Raising a lower bound a few pairs of Majorana operators at a time: 4 electrons in 3 orbitals of cyanic acid with its C–N bond stretched to 1.60 Å

Cyanic acid (CHNO, SMILES OC#N), with its C–N bond stretched from 1.14 to 1.60 Å. It lies in the xy plane. We keep 4 electrons in 3 localized RHF/def2-SVP orbitals, and freeze the other 18. Filled in the mean field: 1 = πz(C–N), 2 = π(C–N). Empty: 3 = π*(C–N).

Let a_p and b_p remove an up and a down electron from orbital p, and E_pq = a_p†a_q + b_p†b_q. Then H = Σ h_pq E_pq + ½ Σ (pq|rs) (E_pq E_rs − δ_qr E_ps) is defined by these rounded integrals, with h_pq = h_qp and (pq|rs) = (qp|rs) = (rs|pq). Any others are set to zero. That can drop small repulsion integrals, apart from their mean field, which we add to h. With that and the rounding, this H is only a model of the active space. Energies are in millihartree.
h11 = −1797, h22 = −1676, h33 = −1533, h23 = 215
(11|11) = 556, (11|22) = 428, (11|33) = 455, (22|22) = 450, (22|33) = 466, (33|33) = 504
(12|12) = 17, (13|13) = 16, (23|23) = 166
(11|23) = −107, (22|23) = −13, (33|23) = −28
(12|13) = −11

Number the spin orbitals so that c_p = a_p and c_(p+3) = b_p. Take the Majorana operators x_j = c_j† + c_j and w_j = c_j† − c_j, the second without its usual factor of i, to keep everything real. They all anticommute, and x_j† = x_j, w_j† = −w_j, x_j² = 1 and w_j² = −1. The occupation of spin orbital j is (1 − x_j w_j)/2. Then H is the average of this sum and its image under the exchange of up and down, j ↔ j + 3:
−3379 + 652.5 x1w1 + 648.5 x2w2 − 93 x2w3 + 93 w2x3 + 451 x3w3 + 205.5 x1w1x2w2 − 48 x1w1x2w3 + 48 x1w1w2x3 + 219.5 x1w1x3w3 + 139 x1w1x4w4 + 214 x1w1x5w5 − 53.5 x1w1x5w6 + 53.5 x1w1w5x6 + 227.5 x1w1x6w6 + 4.25 x1w2x4w5 − 5.5 x1w3x4w5 − 8.5 x1w2w4x5 + 5.5 w1x3x4w5 + 4 x1w3x4w6 + 5.5 x1w3w4x5 − 8 x1w3w4x6 + 4.25 w1x2w4x5 − 5.5 w1x3w4x5 + 4 w1x3w4x6 + 150 x2w2x3w3 + 112.5 x2w2x5w5 − 6.5 x2w3x5w5 + 6.5 w2x3x5w5 + 233 x2w2x6w6 + 41.5 x2w3x5w6 − 83 x2w3w5x6 − 14 x2w3x6w6 + 41.5 w2x3w5x6 + 14 w2x3x6w6 + 126 x3w3x6w6

E₀ is the lowest energy of this finite-basis H for N↑ = 2 up and N↓ = 2 down electrons. ⟨H⟩ is linear in the moments, the expectation values of products of Majorana operators. As H is real, we can take the state to be real. Then products that are minus their own adjoint have moment zero, and so do those that change N↑ by an odd number. We also average the state over the exchange, so that images have the same moment. Minimizing ⟨H⟩ over all values of the moments that meet a chosen set of necessary conditions is a semidefinite program, and gives a lower bound (the moment or sum-of-squares hierarchy, or bootstrap).

The conditions that we impose are:
- Box bounds: every moment is within ±1.
- The square O†O has ⟨O†O⟩ ≥ 0 for every real combination O of the operators in a chosen basis, so that their moment matrix ⟨A†B⟩ is positive semidefinite. The basis can hold 1 and any product of two Majorana operators. The matrix has two blocks: mixed, for those that change N↑ by one, and same-spin, for the others. A moment enters the program when it first appears in H or in a condition, so a larger basis can bring new unknowns. So we test a candidate on the known part of its matrix, leaving out the operators whose products with it are new moments.
- Sum rules: ⟨(2N↑ − 4)P⟩ = ⟨(2N↓ − 4)P⟩ = 0 for every operator P that the basis can hold, where 2N↑ = 3 − x1w1 − x2w2 − x3w3 and 2N↓ = 3 − x4w4 − x5w5 − x6w6.

This H is small enough to diagonalize, so we do that first. To make a trial state, we take the main kets of the exact lowest state, and optimize and round their amplitudes. This trial state, which we don't normalize, gives an upper bound. Its kets give the occupations of the spin orbitals, whose creators stand in that order.
ψ = 50|110110⟩ − 16|101101⟩
Its energy is U ≈ −4316.572, and its correlation energy, counted from its first ket, is 55. By the gap we mean U minus the lower bound, and by a gain or loss a rise or fall of the lower bound. We also use E₀ to judge our progress and decide when to stop.

We start with these operators in the basis:
Block same-spin: 1, x1w1, x2w2, x3w3, x4w4, x5w5, x6w6
The bound is then −4639.

At each step we look for single operators or small groups that would rule out the current minimizer, and shortlist them, mainly by cheap estimates that use ψ. We try each candidate by solving again, and keep the one that raises the bound most per operator. Those that we show or work through are picked afterwards: the winner, and a sample that favours large gains and violations. Choices are made before rounding, and ties or very near ties are broken arbitrarily. Gains, losses and computed bounds follow from the rounded gaps, so a very small gain or loss shows as zero. Moments, matrix entries, weights and other diagnostics are each rounded from unrounded values, so they can disagree in the last digits, or show as zero when small. Numbers are computed in floating point unless they are called proved. Proved bounds are rounded outwards, and the windows between them come from the printed numbers, as do percentages. By the minimizer we mean the optimal moments, taken near their analytic centre if they aren't unique.

The dual solution is a certificate: it writes ⟨H⟩ as the bound plus nonnegative terms, such as weighted squares. A term's slack is its value in ψ, so the slacks add up to the gap and show where the bound, or ψ, falls short. In a tight certificate, an operator's square can therefore have a large weight only if the operator nearly annihilates ψ. A certificate's split into squares isn't unique, so squares that we quote in different places can come from different splits. In tables, O combines the new operators, and perhaps some already in the basis, so that its square has a negative average at the minimizer.

Step 1. The gap is 322. We try 22 candidates, and show 7.
Terms with most slack, taking at most one from each block: 83(1 − ⟨x2w3w5x6⟩) has 35; 28(1 − ⟨x1w1x5w6⟩) has 28; 28(1 + ⟨x1w1w5x6⟩) has 28.
The off-diagonal moments that lower the minimizer's energy most, relative to ψ, are ⟨x2w3⟩ = 1 (0.00 in ψ; coefficient −93 in ⟨H⟩, counting every term with this moment), ⟨w2x3⟩ = −1 (0.00 in ψ; coefficient 93 in ⟨H⟩) and ⟨x1w1x5w6⟩ = 1 (0.00 in ψ; coefficient −53.5 in ⟨H⟩).
add | O | ⟨O†O⟩ | in ψ | gain
x2w3 | x2w3 − x4w4 − 1 | −3.0 | 1.0 | 97
x5x6 | x5w5 − 0.7 x5x6 + 0.7 | −0.82 | 0.84 | 53
x5w6 | x1w1 − x5w6 + 1 | −3.0 | 1.0 | 97
w5x6 | x1w1 + w5x6 + 1 | −3.0 | 1.0 | 97
x1w4, w2x5, x3x5 | w2x5 + 0.7 x1w4 − 0.7 x3x5 | −0.82 | 2.0 | 7
x1x5, x1w5, w2w4 | x1x5 + 0.7 x1w5 + 0.7 w2w4 | −0.82 | 0.84 | 8
x1x5, w2w4, x3w4 | w2w4 + 0.7 x1x5 − 0.7 x3w4 | −0.82 | 2.0 | 7
We keep x2w3.

Step 2. The gap is 224.8. We try 22 candidates, and show 8.
(a) The minimizer has ⟨x1w2w4x5⟩ = 1 (0.00 in ψ; coefficient −8.5 in ⟨H⟩) and ⟨x1w1⟩ = −0.88. For O = x1x5 + 0.8 w2w4 + 0.7 w1x5,
⟨O†O⟩ = 2.13 − 1.6⟨x1w2w4x5⟩ + 1.4⟨x1w1⟩ = 2.13 − 1.60 − 1.23 = −0.70, against 0.73 in ψ.
Adding x1x5, w1x5 and w2w4 would constrain ⟨x1w2w4x5⟩, whose box-bound term has slack 9. They gain 4.2.
(b) The minimizer has ⟨x1w1w5x6⟩ = −1 (0.00 in ψ; coefficient 53.5 in ⟨H⟩), ⟨w2x3x5w5⟩ = 1 (0.00 in ψ; coefficient 6.5 in ⟨H⟩) and ⟨x1w1x2w2⟩ = 0.87. For O = x1w1 − x2w2 + w5x6,
⟨O†O⟩ = 3 − 2⟨x1w1x2w2⟩ + 2⟨x1w1w5x6⟩ − 2⟨w2x3x5w5⟩ = 3.00 − 1.74 − 2.00 − 2.00 = −2.74, against 1.4 in ψ.
Adding w5x6 would constrain ⟨x1w1w5x6⟩, ⟨x2w3w5x6⟩ and ⟨w2x3x5w5⟩, whose box-bound terms have slack 39 + 35 + 8 = 82. It gains 58.2.
Gains from other candidates: w2x3 → 30.7; x5w6 → 9.5; x1w4, w1w4 and w2x5 → 4.2; x1w4, w2x5 and w2w5 → 7.3; x1x5, x1w5 and w2w4 → 7.3; x1x5, x2w4 and w2w4 → 7.3.
We keep w5x6.

Step 3. The gap is 166.6. We try 22 candidates, and show 9.
Terms with most slack: the square of x2w2 + x5w5 + 0.43 x2w3 + 1.74 + … with weight 33 has 43; 42(1 + ⟨x2w3x5w6⟩) has 17.
(a) The minimizer has ⟨x1w2w4x5⟩ = 1 (0.00 in ψ; coefficient −8.5 in ⟨H⟩) and ⟨x2w2⟩ = −1.00. For O = w2x5 + 0.7 x1w4 + 0.7 w2w5,
⟨O†O⟩ = 1.98 − 1.4⟨x1w2w4x5⟩ + 1.4⟨x2w2⟩ = 1.98 − 1.40 − 1.40 = −0.82, against 0.84 in ψ.
Adding x1w4, w2x5 and w2w5 would constrain ⟨x1w2w4x5⟩, whose box-bound term has slack 9. They gain 8.2.
(b) The minimizer has ⟨x2w3w5x6⟩ = 1.00 (0.58 in ψ; coefficient −83 in ⟨H⟩) and ⟨x3w3⟩ = 1.00 (0.81 in ψ). For O = w5x6 − 0.7 x2w3 − 0.7 w5w6,
⟨O†O⟩ = 1.98 − 1.4⟨x2w3w5x6⟩ − 1.4⟨x3w3⟩ = 1.98 − 1.40 − 1.40 = −0.82, against 0.027 in ψ.
Adding w5w6 gains 29.8.
Gains from other candidates: x2x3, w2x3 and w2w3 → 89.8; w2x3, w2w3 and x5w6 → 107.5; w2w3 → 66.8; x5x6 → 66.8; x1x4, x1w4 and w2x5 → 6.4; x1x5, w1x5 and w2w4 → 6.4; x1x5, x2w4 and w2w4 → 8.2.
We keep w2w3. To see why w2w3 and x2w3 go together, note that w2w3|110110⟩ = −x2w3|110110⟩. So this ket of ψ is annihilated by w2w3 + x2w3. Its square averages to 0.37 in ψ, against 1.0 for w2w3 alone. The new certificate has w2w3 in the square of x2w3 + 0.93 w2w3 + 0.56 x2w2 + 0.47 x3w3 + …, with weight 110.

Step 4. The gap is 99.8. We try 22 candidates.
Terms with most slack: 42(1 + ⟨x2w3x5w6⟩) has 17; 42(1 + ⟨w2x3w5x6⟩) has 17.
Off the diagonal, the energy is lowered most by ⟨x2w3x5w6⟩ = −1 (−0.58 in ψ; coefficient 41.5 in ⟨H⟩), ⟨w2x3w5x6⟩ = −1 (−0.58 in ψ; coefficient 41.5 in ⟨H⟩), ⟨x1w2w4x5⟩ = 1 (0.00 in ψ; coefficient −8.5 in ⟨H⟩) and ⟨x1w3w4x6⟩ = 1 (0.00 in ψ; coefficient −8 in ⟨H⟩).
As a check, we then solve for each operator not yet in block same-spin, with these gains: x1x2 → 0.0; x1w2 → 0.0; x1x3 → 0.0; x1w3 → 0.0; w1x2 → 0.0; w1w2 → 0.0; w1x3 → 0.0; w1w3 → 0.0; x2x3 → 0.0; w2x3 → 23.0; x4x5 → 0.0; x4w5 → 0.0; x4x6 → 0.0; x4w6 → 0.0; w4x5 → 0.0; w4w5 → 0.0; w4x6 → 0.0; w4w6 → 0.0; x5x6 → 0.1; x5w6 → 23.0; w5w6 → 0.1.
The best of these is also the best of our candidates. We keep w2x3.

Step 5. The gap is 76.8. We try 22 candidates, and show 6.
The minimizer has ⟨x1w3w4x6⟩ = 1 (0.00 in ψ; coefficient −8 in ⟨H⟩) and ⟨x1w1⟩ = −1. For O = x1w4 + 0.7 w1w4 + 0.7 w3x6,
⟨O†O⟩ = 1.98 + 1.4⟨x1w1⟩ − 1.4⟨x1w3w4x6⟩ = 1.98 − 1.40 − 1.40 = −0.82, against 0.58 in ψ.
Adding x1w4, w1w4 and w3x6 would constrain ⟨x1w3w4x6⟩, whose box-bound term has slack 8. They gain 5.1.
Other candidates:
add | O | ⟨O†O⟩ | in ψ | gain
x1x2, w1x2, x4w5 | w1x2 + 0.7 x1x2 − 0.7 x4w5 | −0.82 | 0.58 | 5.3
x1w2, w1x2, x4w6 | x1w2 − w1x2 − x4w6 | −2.7 | 1.4 | 7.7
x1w2, w1x2, w4x5 | x1w2 − w1x2 − w4x5 | −2.7 | 1.4 | 7.2
x5w6 | x2w3 + 0.8 x5w6 + 0.7 w2w3 | −0.67 | 0.061 | 17.7
x1x5, w2x4, w2w4 | w2w4 + 0.7 x1x5 + 0.7 w2x4 | −0.82 | 0.58 | 5.3
We keep x5w6. The new certificate has x5w6 in the square of w2w3 + 0.98 x2w3 + 0.44 x5w6 − 0.36 w5x6 + …, with weight 48, and its cross terms with x5w6 supply all of the coefficient 41.5 of ⟨x2w3x5w6⟩ in ⟨H⟩.

Step 6. The gap is 59.1. We try 22 candidates, and show 7.
Terms with most slack: 8.5(1 − ⟨x1w2w4x5⟩) has 9; 8.0(1 − ⟨x1w3w4x6⟩) has 8; 5.5(1 − ⟨x1w3x4w5⟩) has 6.
Off the diagonal, the energy is lowered most by ⟨x1w2w4x5⟩ = 1 (0.00 in ψ; coefficient −8.5 in ⟨H⟩), ⟨x1w3w4x6⟩ = 1 (0.00 in ψ; coefficient −8 in ⟨H⟩), ⟨x1w3x4w5⟩ = 1 (0.00 in ψ; coefficient −5.5 in ⟨H⟩) and ⟨w1x3x4w5⟩ = −1 (0.00 in ψ; coefficient 5.5 in ⟨H⟩).
Gains from some candidates: x1x2, w1x2 and x4w5 → 7.0; x1w2, w1w2 and x4w5 → 3.8; x1w2, w1w2 and w4x5 → 7.0; x1x4, x1w4 and w2x5 → 7.0; x1w4, w1w4 and w2x5 → 7.0; x1w4, w1w4 and w3x6 → 6.7; x1x5, w2x4 and w2w4 → 7.0.
A larger group can help where its members can't. So when progress is slow, we may also add many of a block's operators at once, and repeatedly drop those that the certificate needs least. Of the groups along the way that are small enough for one step (never over 14) and keep over 15% of the gain that the pruning starts with, we take the one that gains most per operator. Blocks that lack fewer than four operators are left out. A dash means that the operators added gain too little to be worth pruning, or that pruning left no such group.
block | missing operators | gain from all | group left by pruning | its gain | per operator
same-spin | 19 | 50.9 | x1w2, x1w3, w1x2, x4w5, w4x5, w4x6 | 37.0 | 6.2
mixed | 36 | 58.7 | x1x4, x1w4, w1x4, w1w4, x2x5, x2x6, w2w5, w2x6, x3w5, w3x5, w3w5, w3w6 | 38.1 | 3.2
We keep x1w2, x1w3, w1x2, x4w5, w4x5 and w4x6.

Step 7. The gap is 22.13. We try 22 candidates, and show 11.
(a) The minimizer has ⟨x1w3w4x6⟩ = 1 (0.00 in ψ; coefficient −8 in ⟨H⟩) and ⟨x1w1⟩ = −1. For O = x1w3 + 0.7 w1w3 − 0.7 w4x6,
⟨O†O⟩ = 1.98 + 1.4⟨x1w1⟩ − 1.4⟨x1w3w4x6⟩ = 1.98 − 1.40 − 1.40 = −0.82, against 0.58 in ψ.
Adding w1w3 gains 5.71.
(b) For O = w4x6 − 0.7 x1w3 + 0.7 x4x6,
⟨O†O⟩ = 1.98 − 1.4⟨x1w3w4x6⟩ + 1.4⟨x1w1⟩ = 1.98 − 1.40 − 1.40 = −0.82, against 0.58 in ψ.
Adding x4x6 would bring in the new moment ⟨x1x3w5w6⟩. It gains 5.71.
Gains from other candidates: x1x2 → 0.15; w1w2 → 0.13; w1x3 → 0.44; x4x5 → 0.13; x4x6, x4w6 and w4w6 → 9.05; x4w6 → 0.44; x4w6 and w4w6 → 6.84; x1w6, w1w6 and w3x4 → 3.59; w1x4, w1w4 and x3x6 → 3.59.
We keep w1w3. Note that w1w3|110110⟩ = −x1w3|110110⟩. So this ket of ψ is annihilated by w1w3 + x1w3. Its square averages to 0 in ψ, against 1.0 for w1w3 alone. The new certificate has w1w3 in the square of x1w3 + 0.98 w1w3 − 0.63 x1w2 + 0.63 w1x2 + …, with weight 8.9.

Step 8. The gap is 16.42. We try 23 candidates, and show 6.
Off the diagonal, the energy is lowered most by ⟨x1w3x4w6⟩ = −1 (0.00 in ψ; coefficient 4 in ⟨H⟩), ⟨w1x3w4x6⟩ = −1 (0.00 in ψ; coefficient 4 in ⟨H⟩), ⟨x2w3w5x6⟩ = 0.62 (0.58 in ψ; coefficient −83 in ⟨H⟩) and ⟨w2x3w5x6⟩ = −0.66 (−0.58 in ψ; coefficient 41.5 in ⟨H⟩).
add | O | ⟨O†O⟩ | in ψ | gain
w1x3 | w1x3 + 0.8 w4x6 − 0.6 w1w3 | −0.50 | 1.0 | 2.87
x4w6 | x1w3 + 0.7 w1w3 + 0.7 x4w6 | −0.79 | 0.58 | 2.89
x5x6 | w5x6 + 0.8 x5x6 + 0.6 w2x3 | −0.025 | 0.0006 | 0.12
x1x4, w1x4, w3w6 | x1x4 + 0.7 w1x4 + 0.7 w3w6 | −0.79 | 0.58 | 2.77
x1w6, w1w6, w3x4 | x1w6 + 0.7 w1w6 + 0.7 w3x4 | −0.79 | 0.58 | 2.77
w1x6, w1w6, x3w4 | w1x6 + 0.8 x3w4 − 0.6 w1w6 | −0.50 | 1.0 | 1.31
We keep x4w6. Note that x4w6|110110⟩ = −w4x6|110110⟩. So this ket of ψ is annihilated by x4w6 + w4x6. Its square averages to 0.37 in ψ, against 1.0 for x4w6 alone. The new certificate has x4w6 in the square of x1w3 + 0.93 w1w3 + 0.53 x4w6 + 0.19 w4x6 + …, with weight 3.8, and its cross terms with x4w6 supply all of the coefficient 4 of ⟨x1w3x4w6⟩ in ⟨H⟩.

Step 9. The gap is 13.53. We try 23 candidates, and show 10.
Terms with most slack: the square of x1w3 + 0.92 w1w3 − 0.5 x1w2 + 0.5 w1x2 + … with weight 11 has 4.0; 4.0(1 + ⟨w1x3w4x6⟩) has 4.0.
(a) The minimizer has ⟨w1x3w4x6⟩ = −1 (0.00 in ψ; coefficient 4 in ⟨H⟩) and ⟨x3w3⟩ = 0.71. For O = w1x3 + 0.8 w4x6 − 0.6 w1w3,
⟨O†O⟩ = 2 + 1.6⟨w1x3w4x6⟩ − 1.2⟨x3w3⟩ = 2.00 − 1.60 − 0.85 = −0.45, against 1.0 in ψ.
Adding w1x3 gains 2.43.
(b) The minimizer has ⟨x1w1⟩ = −0.92. For O = x3w4 + 0.7 w1x6 + 0.7 x3x4,
⟨O†O⟩ = 1.98 + 1.4⟨w1x3w4x6⟩ + 1.4⟨x1w1⟩ = 1.98 − 1.40 − 1.29 = −0.71, against 0.58 in ψ.
Adding w1x6, x3x4 and x3w4 gains 2.34.
Gains from other candidates: x1x2 → 0.06; x4x5 and w4w5 → 0.09; x5x6 → 1.11; w1x4, w1w4 and x3x6 → 2.34; w1w4, x2x6 and x3x6 → 0.02; w1w4, x3x6 and w3x6 → 1.17; w1x5, w1x6 and x3w4 → 0.02; w1x6, x3w4 and w3w4 → 1.17.
We keep w1x3. The new certificate has w1x3 in the square of w1w3 + 0.77 x1w3 − 0.48 w4x6 − 0.45 w1x3 + …, with weight 9.3, and its cross terms with w1x3 supply all of the coefficient 4 of ⟨w1x3w4x6⟩ in ⟨H⟩.

If a square averages to −v at the minimizer, forcing it up to zero should raise the bound by about kv²/2, where k is its stiffness. A new operator often gains more than that, since it allows other squares too. One extra solve gives the stiffness of every square: 1/k = gᵀ(∇²Φ)⁻¹g, where g is the gradient of that average with respect to the independent moments, and Φ = −μ Σ log det is the interior-point solver's barrier, summed over the blocks and scalar inequalities, at the central path's point with μ = gap/200. These estimates can be a poor guide, so we leave them out at steps where box bounds account for much of the gap.

Step 10. The gap is 11.10. We try 16 candidates, and show 9.
(a) The minimizer has ⟨w2x3w5x6⟩ = −0.70 (−0.58 in ψ; coefficient 41.5 in ⟨H⟩) and ⟨x2w2⟩ = −0.79. For O = w2x3 + 0.8 x2x3 + 0.7 w5x6,
⟨O†O⟩ = 2.13 + 1.6⟨x2w2⟩ + 1.4⟨w2x3w5x6⟩ = 2.130 − 1.264 − 0.980 = −0.114, against 0.014 in ψ.
Adding x2x3 would give the enlarged matrix the lowest eigenvalue −0.061, whose eigenvector's square has stiffness 610, which suggests a gain of 1.1. It gains 1.52.
(b) For O = w2w5 + 0.8 x2w5 + 0.7 x3x6,
⟨O†O⟩ = 2.13 + 1.6⟨x2w2⟩ + 1.4⟨w2x3w5x6⟩ = 2.130 − 1.264 − 0.980 = −0.114, against 0.014 in ψ.
Adding x2w5, w2w5 and x3x6 would give eigenvalue −0.057 and stiffness 770, so we expect 1.3. They gain 1.03.
Gains from other candidates: x1x2 → 0.04; x1x3 → 0.65; w1w2 → 0.03; x4x6 → 0.65; w4w5 → 0.02; x5x6 → 1.52; w1x6, x3x4 and x3w4 → 0.38.
We keep x2x3. Note that x2x3|110110⟩ = −w2x3|110110⟩. So this ket of ψ is annihilated by x2x3 + w2x3. Its square averages to 0.37 in ψ, against 1.0 for x2x3 alone. The new certificate has x2x3 in the square of w2x3 + 0.94 x2x3 + 0.55 w2w3 − 0.11 x2w2 + …, with weight 104, and its cross terms with x2x3 supply 22 of the coefficient 93 of ⟨w2x3⟩ in ⟨H⟩.

Step 11. The gap is 9.58. We try 10 candidates.
Off the diagonal, the energy is lowered most by ⟨x2w3w5x6⟩ = 0.63 (0.58 in ψ; coefficient −83 in ⟨H⟩), ⟨w1x3w4x6⟩ = −0.58 (0.00 in ψ; coefficient 4 in ⟨H⟩) and ⟨x2w3x5w6⟩ = −0.63 (−0.58 in ψ; coefficient 41.5 in ⟨H⟩).
As a check, we then solve for each operator not yet in block same-spin, with these gains: x1x2 → 0.12; x1x3 → 0.98; w1w2 → 0.12; x4x5 → 0.09; x4x6 → 0.98; w4w5 → 0.09; w4w6 → 0.00; x5x6 → 0.00; w5w6 → 0.00.
The best of these is also the best of our candidates. We keep x1x3. Note that x1x3|110110⟩ = −w1x3|110110⟩. So this ket of ψ is annihilated by x1x3 + w1x3. Its square averages to 0 in ψ, against 1.0 for x1x3 alone. The new certificate has x1x3 in the square of w1x3 + x1x3 + 0.88 w1w3 + 0.87 x1w3 + …, with weight 90.

Step 12. The gap is 8.60. We try 4 candidates.
Terms with most slack: the square of x2w3 − w2x3 − 0.77 x2x3 + 1.55 + … with weight 2.5 has 3.8.
Gains from some candidates: x1x2 → 0.09; w1w2 → 0.09; x4x5 → 0.07; w4w5 → 0.07.
We again try pruning whole blocks.
block | missing operators | gain from all | group left by pruning | its gain | per operator
same-spin | 8 | 0.44 | w1w2, x4x5 | 0.38 | 0.19
mixed | 36 | 8.24 | x1x4, x1w4, w1x4, w1w4, w2w6, x3x5, x3w5, x3x6, w3x5, w3w6 | 5.90 | 0.59
We keep x1x4, x1w4, w1x4, w1w4, w2w6, x3x5, x3w5, x3x6, w3x5 and w3w6.

With 26 operators added, the bound is −4319.272 and the gap is 2.700. We stop here to keep the program small.

Gains from completing one block: same-spin → 1.175; mixed → 2.344.
Putting every allowed operator into the basis would leave a gap of 0.356.

To see which of the first 11 choices still matter, we take each out of the final basis in turn:
operators | gain when added | loss if removed now
x2w3 | 97 | 19.41
w5x6 | 58.2 | 18.56
w2w3 | 66.8 | 0.46
w2x3 | 23.0 | 19.45
x5w6 | 17.7 | 18.56
x1w2, x1w3, w1x2, x4w5, w4x5, w4x6 | 37.0 | 16.09
w1w3 | 5.71 | 0.35
x4w6 | 2.89 | 0.022
w1x3 | 2.43 | 0.247
x2x3 | 1.52 | 0.46
x1x3 | 0.98 | 0.233

For a proof in whole numbers, we take the conditions that we chose, and leave out operators or split blocks wherever that loses little. We then search for whole numbers near their sum-of-squares certificate for 40⟨H⟩, by lattice reduction and simulated annealing, having found nothing good enough for 20⟨H⟩. Each Gram matrix Z below is given by its lower triangle. It is positive semidefinite, since in Gaussian elimination every pivot is positive, and so Σ Z_AB ⟨A†B⟩ ≥ 0.

w2x3: 2955
x2w3: 766 2893
x2x3: 2705 968 2527
w2w3: 979 2642 1157 2466
x5w5: −940 940 −743 737 845
x6w6: −785 817 −617 644 722 619
x5w6: −503 829 −365 684 581 497 453
w5x6: 830 −463 693 −326 −562 −477 −357 430
1: −126 96 −103 72 97 81 67 −68 13
Pivots: 2955, 2694, 24, 0.59, 24, 1.8, 26, 0.44, 0.13

x1w3: 3935
w1w3: 3933 3932
x1x3: 2945 2944 2516
w1x3: 2938 2936 2515 2516
w4x5: 84 84 −74 −77 89
x4w5: −114 −114 50 53 −88 88
x1w2: −104 −104 52 55 −85 85 84
w1x2: 104 104 −52 −55 85 −85 −83 83
w4x6: −160 −160 −80 −79 −21 22 21 −21 12
Pivots: 3935, 1.0, 312, 0.91, 27, 0.73, 1.9, 0.46, 0.39

x3x5: 1132
w1w4: −12 1061
x1w4: 33 683 548
w1x4: −45 682 486 546
w2w6: 694 0 26 −22 426
x1x4: 0 315 360 358 4 410
x3w5: 590 −26 0 −36 362 −10 314
w3x5: −315 −18 −26 0 −193 −8 −158 94
x3x6: 7 159 79 79 5 0 1 −5 35
w3w6: −27 0 39 40 −16 80 −15 7 −16 25
Pivots: 1132, 1061, 107, 85, 0.46, 0.83, 5.3, 0.39, 3.9, 0.45

Sum rules: (2N↑ − 4)(−2864 − 2104 x1w1 − 6461 x2w2 + 2128 x2w3 − 2074 w2x3 + 5090 x3w3 − 4018 x4w4 − 4544 x5w5 + 2140 x5w6 − 2140 w5x6 − 5080 x6w6)
Subtract the averages of all these from 40⟨H⟩. For example, these coefficients of 40⟨H⟩ split as follows:
⟨x2w3⟩: −3720 = 534 (same-spin) + 14 (mixed) − 4268 (sum rules)
⟨w2x3⟩: 3720 = −492 (same-spin) − 2 (mixed) + 4214 (sum rules)
⟨x1w1x2w3⟩: −1920 = 208 (same-spin) − 2128 (sum rules)
⟨x1w1w2x3⟩: 1920 = −154 (same-spin) + 2074 (sum rules)
⟨x1w1x5w6⟩: −2140 = −2140 (sum rules)
⟨x1w1w5x6⟩: 2140 = 2140 (sum rules)
⟨x1w2x4w5⟩: 170 = 170 (same-spin)
⟨x2w3x5w6⟩: 1660 = 1658 (same-spin) + 2 (remainder)
⟨x2w3w5x6⟩: −3320 = −1932 (same-spin) − 1388 (mixed)
⟨w2x3w5x6⟩: 1660 = 1660 (same-spin)
The remainder is −172546 + 52⟨x1w1⟩ + 3⟨x2w2⟩ − 2⟨x3w3⟩ − 3⟨x1w1x2w2⟩ + 2⟨x1w1x3w3⟩ − 60⟨x1w1x4w4⟩ − 2⟨x1w1x5w5⟩ + 2⟨x1w1x6w6⟩ + 53⟨x2w2x3w3⟩ − 44⟨x2w2x5w5⟩ + 12⟨x2w2x6w6⟩ + 2⟨x2w3x5w6⟩ − 8⟨x3w3x6w6⟩, which by the box bounds is at least −172791.
So E₀ ≥ −172791/40. The computed bound was −4319.272, so this shorter proof gives up 0.503.

With the trial state, we have proved −4319.78 ≤ E₀ ≤ −4316.57, a window of 3.21, or 5.8% of ψ's correlation energy. Our earlier diagonalization gave E₀ ≈ −4316.93, so the lower bound is off by 2.85 and the upper by 0.36.